Gap of an XYZ ferromagnet at its factorizing field on the checkerboard lattice

Spins ½ sit on the checkerboard lattice (each site has 4 axial bonds and 2 diagonal bonds). H sums a term h over the bonds: P + (1/2)Q on axial bonds and P + Q on diagonal bonds, where P projects on |↑↑⟩ − 2|↓↓⟩ and Q on the singlet. Bound the least nonzero level Δ in the limit of large tori.

All bounds are rounded outwards (lower ones down, upper ones up). The percentage width comes from the printed bounds.

In Pauli matrices, h = 3/8 − (13/40)XX′ + (3/40)YY′ + (1/8)ZZ′ − (3/20)(Z + Z′) on axial bonds and h = 1/2 − (9/20)XX′ − (1/20)YY′ − (3/20)(Z + Z′) on diagonal bonds. The two uniform products of |↑⟩ ± (√2/2)|↓⟩ have zero energy, and overlap by 1/3 per site.

Upper bounds. Call one ground state's spin 0 and the orthogonal spin 1. Then h on axial bonds gives 01 the energy 13/20 and 11 the energy 1/5, with amplitude 3/20 for 01 ↔ 10 and −√2/5 for 01 ↔ 11; h on diagonal bonds gives 01 the energy 9/10 and 11 the energy 1/5, with amplitude −1/10 for 01 ↔ 10 and −√2/5 for 01 ↔ 11. Waves of a few flips become orthogonal to both ground states on large tori. One flip spread evenly over all sites costs 4 × 4/5 + 2 × 4/5 = 24/5. The normalized uniform waves of one flip, two on axial bonds and two on diagonal bonds have the matrix [[24/5,−4/5,−2√2/5], [−4/5,15/2,3√2/10], [−2√2/5,3√2/10,36/5]], whose lowest level gives Δ ≤ 4.51. The best one-flip Bloch wave found gives Δ ≤ 3.61. Bloch waves of all configurations within 1, 2 moves of one flip (8, 46 per cell, 0.04 s) give 3.52, 3.51, and 97.3% of the best one's weight is on single flips. Allowing up to 4 moves gains nothing in the first 3 digits.

Lower bounds come from H² ≥ γH. In H², products of disjoint bonds are ≥ 0, and adjacent ones obey {h,h′} ≥ −c(h + h′), with c set by the worse parity sector of three spins:
axial then axial, on ↓↑↑, ↑↓↑, ↑↑↓, ↓↓↓: h + h′ = [[9,−5,0,−8], [−5,10,−5,0], [0,−5,9,−8], [−8,0,−8,32]]/20, {h,h′} = [[40,−45,89,−168], [−45,50,−45,80], [89,−45,40,−168], [−168,80,−168,512]]/400, c = 49/180
axial then diagonal, on ↑↑↑, ↓↓↑, ↓↑↓, ↑↓↓: h + h′ = [[8,−8,0,−8], [−8,26,−10,0], [0,−10,15,−5], [−8,0,−5,21]]/20, {h,h′} = [[16,−56,60,−36], [−56,160,−105,57], [60,−105,50,−65], [−36,57,−65,80]]/200, c = 0.2919 ≤ 0.292
diagonal then diagonal, on ↑↑↑, ↓↓↑, ↓↑↓, ↑↓↓: h + h′ = [[4,−4,0,−4], [−4,13,−5,0], [0,−5,10,−5], [−4,0,−5,13]]/10, {h,h′} = [[8,−28,40,−28], [−28,80,−65,41], [40,−65,50,−65], [−28,41,−65,80]]/100, c = 3/10
Also (1/2)h ≤ h² ≤ h on axial bonds and h² = h on diagonal bonds. So the weakest bonds, the axial ones, are left with γ = 1/2 − 4 × 0.292 − 6 × 49/180 ≈ −2.3, which proves nothing.

Knabe's argument squares the star of bonds at each site, which counts each adjacent pair once and each h² twice. The star of 6 has gap ≥ 0.6. Then each bond is left with γ = 3/5 + 3/5 − 1, and Δ ≥ 1/5.
The triangles of bonds have gap 19/20. Square each instead, correct the count of h², and pay c for the adjacent pairs left over. Then the weakest bonds, the diagonal ones, are left with γ = 2 × 0.95 − 1 − 4 × 0.292 − 2 × 0.3 ≈ −0.87, which proves nothing.

A semidefinite program instead splits H² − γH, sharing out its nearby products and each P and Q among clusters so that every cluster's operator is ≥ 0:
clusters added | shapes so far | unknown weights | Δ ≥ | seconds
three connected sites | 5 | 14 | fails (≈ −0.040) | 0.03
a site with its neighbours and all their mutual bonds | 6 | 44 | 1.36 | 0.2
loops of 3, 4 and 8 sites | 8 | 58 | 1.98 | 0.9
all connected sets of 4 | 23 | 198 | 1.98 | 1
all connected sets of 5 | 78 | 1101 | 3.07 | 4
Without the products of disjoint bonds, the last row would give 1.20.

So 3.07 ≤ Δ ≤ 3.51, a width of 13% of the upper bound.